Local energies for the quantum Fredrickson–Andersen model on a hexagon

The bonds ⟨ij⟩ are 1–2, 1–6, 2–3, 3–4, 4–5, 5–6. Each site is 0 or 1 (excited, at energy δ), and at least one is excited. A site flips with amplitude −g times its number of excited neighbours. Enclose the lowest eigenvalue E₀ for
  (a) g = 3; δ = 4
  (b) g = 1; δ = 4

Bounds are rounded outwards (lower ones down, upper ones up). Percentages come from the rounded numbers as printed.

(a) No off-diagonal element is positive, so by Perron–Frobenius some ground state is nonnegative and has every symmetry. Up to the site permutations (1 2 3 4 5 6) and (1 3)(4 6), the amplitudes (with their weights) are ψ₁ on 100000 (6), ψ₂ on 110000 (6), ψ₃ on 101000 (6), ψ₄ on 100100 (3), ψ₅ on 111000 (6), ψ₆ on 110100 (12), ψ₇ on 101010 (2), ψ₈ on 111100 (6), ψ₉ on 111010 (6), ψ₁₀ on 110110 (3), ψ₁₁ on 111110 (6), ψ₁₂ on 111111 (1). The weight w counts the configurations that share an amplitude. H is symmetric for the squared norm Σ wψ², and ⟨H⟩ = Σ wψ(Hψ)/Σ wψ². On the amplitudes, H acts as
  (Hψ)₁ = 4ψ₁ − 6ψ₂
  (Hψ)₂ = −6ψ₁ + 8ψ₂ − 6ψ₅
  (Hψ)₃ = 8ψ₃ − 6ψ₅ − 6ψ₆
  (Hψ)₄ = 8ψ₄ − 12ψ₆
  (Hψ)₅ = −6ψ₂ − 6ψ₃ + 12ψ₅ − 6ψ₈
  (Hψ)₆ = −3ψ₃ − 3ψ₄ + 12ψ₆ − 6ψ₈ − 3ψ₉ − 3ψ₁₀
  (Hψ)₇ = 12ψ₇ − 18ψ₉
  (Hψ)₈ = −6ψ₅ − 12ψ₆ + 16ψ₈ − 6ψ₁₁
  (Hψ)₉ = −6ψ₆ − 6ψ₇ + 16ψ₉ − 12ψ₁₁
  (Hψ)₁₀ = −12ψ₆ + 16ψ₁₀ − 12ψ₁₁
  (Hψ)₁₁ = −6ψ₈ − 12ψ₉ − 6ψ₁₀ + 20ψ₁₁ − 6ψ₁₂
  (Hψ)₁₂ = −36ψ₁₁ + 24ψ₁₂
The row sums are −2, −4, −4, −4, −6, −6, −6, −8, −8, −8, −10, −12, so E₀ ≥ −12 (Gershgorin).

For any positive ψ, the lowest level is a weighted average of the entry-by-entry ratios Hψ/ψ, as the overlap of ψ with that nonnegative ground state shows. So the least ratio is a lower bound (Barta), while ⟨H⟩ is an upper bound. ψ = (3, 4, 7, 8, 7, 10, 13, 11, 14, 14, 16, 19) gives Hψ = (−12, −28, −46, −56, −48, −75, −96, −82, −106, −88, −112, −120), with ratios of about −4, −7, −6.57, −7, −6.86, −7.5, −7.38, −7.45, −7.57, −6.29, −7, −6.32. The least gives E₀ ≥ −53/7 ≥ −7.5715, and ⟨H⟩ = (−216 − 672 − 1932 − 1344 − 2016 − 9000 − 2496 − 5412 − 8904 − 3696 − 10752 − 2280)/(54 + 96 + 294 + 192 + 294 + 1200 + 338 + 726 + 1176 + 588 + 1536 + 361) = −3248/457 ≤ −7.1072.

ψ = (7, 12, 23, 28, 23, 35, 46, 38, 49, 46, 54, 63) gives Hψ = (−44, −84, −164, −196, −162, −246, −330, −274, −350, −332, −390, −432), with ratios of about −6.29, −7, −7.13, −7, −7.04, −7.03, −7.17, −7.21, −7.14, −7.22, −7.22, −6.86. The least gives E₀ ≥ −65/9 ≥ −7.2223, and ⟨H⟩ = (−1848 − 6048 − 22632 − 16464 − 22356 − 103320 − 30360 − 62472 − 102900 − 45816 − 126360 − 27216)/(294 + 864 + 3174 + 2352 + 3174 + 14700 + 4232 + 8664 + 14406 + 6348 + 17496 + 3969) ≤ −7.1265.

Hence −7.2223 ≤ E₀ ≤ −7.1265, a gap of 0.86% of the trial energy's depth below the best unsymmetrized configuration (at 4). Numerically (uncertified) E₀ ≈ −7.1274, so the lower bound has over 99% of the slack.

(b) Now
  (Hψ)₁ = 4ψ₁ − 2ψ₂
  (Hψ)₂ = −2ψ₁ + 8ψ₂ − 2ψ₅
  (Hψ)₃ = 8ψ₃ − 2ψ₅ − 2ψ₆
  (Hψ)₄ = 8ψ₄ − 4ψ₆
  (Hψ)₅ = −2ψ₂ − 2ψ₃ + 12ψ₅ − 2ψ₈
  (Hψ)₆ = −ψ₃ − ψ₄ + 12ψ₆ − 2ψ₈ − ψ₉ − ψ₁₀
  (Hψ)₇ = 12ψ₇ − 6ψ₉
  (Hψ)₈ = −2ψ₅ − 4ψ₆ + 16ψ₈ − 2ψ₁₁
  (Hψ)₉ = −2ψ₆ − 2ψ₇ + 16ψ₉ − 4ψ₁₁
  (Hψ)₁₀ = −4ψ₆ + 16ψ₁₀ − 4ψ₁₁
  (Hψ)₁₁ = −2ψ₈ − 4ψ₉ − 2ψ₁₀ + 20ψ₁₁ − 2ψ₁₂
  (Hψ)₁₂ = −12ψ₁₁ + 24ψ₁₂
The row sums are 2, 4, 4, 4, 6, 6, 6, 8, 8, 8, 10, 12, so E₀ ≥ 2.

ψ = (4, 2, 1, 1, 1, 1, 1, 1, 1, 1, 1, 1) gives Hψ = (12, 6, 4, 4, 4, 6, 6, 8, 8, 8, 10, 12), with ratios 3, 3, 4, 4, 4, 6, 6, 8, 8, 8, 10, 12. The least gives E₀ ≥ 3, and ⟨H⟩ = (288 + 72 + 24 + 12 + 24 + 72 + 12 + 48 + 48 + 24 + 60 + 12)/(96 + 24 + 6 + 3 + 6 + 12 + 2 + 6 + 6 + 3 + 6 + 1) = 232/57 ≤ 4.0702.

ψ = (19, 9, 2, 1, 3, 1, 1, 1, 1, 1, 1, 1) gives Hψ = (58, 28, 8, 4, 12, 5, 6, 4, 8, 8, 10, 12), with ratios of about 3.05, 3.11, 4, 4, 4, 5, 6, 4, 8, 8, 10, 12. The least gives E₀ ≥ 58/19 ≥ 3.0526, and ⟨H⟩ = (6612 + 1512 + 96 + 12 + 216 + 60 + 12 + 24 + 48 + 24 + 60 + 12)/(2166 + 486 + 24 + 3 + 54 + 12 + 2 + 6 + 6 + 3 + 6 + 1) = 2896/923 ≤ 3.1376.

Hence 3.0526 ≤ E₀ ≤ 3.1376, a gap of 9.9% of the trial energy's depth below the best unsymmetrized configuration (at 4). Numerically E₀ ≈ 3.0881, so the upper bound has 58% of the slack.